Sobolev's inequality for an ellipsoidal well

A particle in three dimensions has H = −∇² − λv (ħ²/2m = 1), with v = 1/(s(s + 1)³) and s² = x² + 4y² + 4z². Enclose the coupling λ* above which it binds.

Bounds are rounded outwards (lower ones down, upper ones up). Their gap and ratio come from the rounded numbers as printed.

Sobolev's inequality ∫|∇ψ|² ≥ 3(π/2)^(4/3)‖ψ‖₆² and Hölder's exclude binding while λ(∫v^(3/2))^(2/3) ≤ 3(π/2)^(4/3). The form s² has the matrix [[1, 0, 0], [0, 4, 0], [0, 0, 4]], with determinant 16 and trace 9. As ∫s²v^(3/2) ds = 16/105, ∫v^(3/2) = 4π·(16/105)/√16 = 16π/105, and λ* ≥ 3(11025π²/4096)^(1/3) > 8.95.

For a trial function f(s), cut off far out, |∇s|² averages to a third of the trace. Here f = 1/(s + 1) has ∫s²f′² ds = 1/3 and ∫s²vf² ds = 1/12, so λ* ≤ 3·(1/3)/(1/12) = 12.

So 8.95 ≤ λ* ≤ 12.00, a gap of 25% of the upper bound. The bounds' ratio is 1.34, of which a factor 1.19 is the arithmetic over the geometric mean of the matrix's eigenvalues.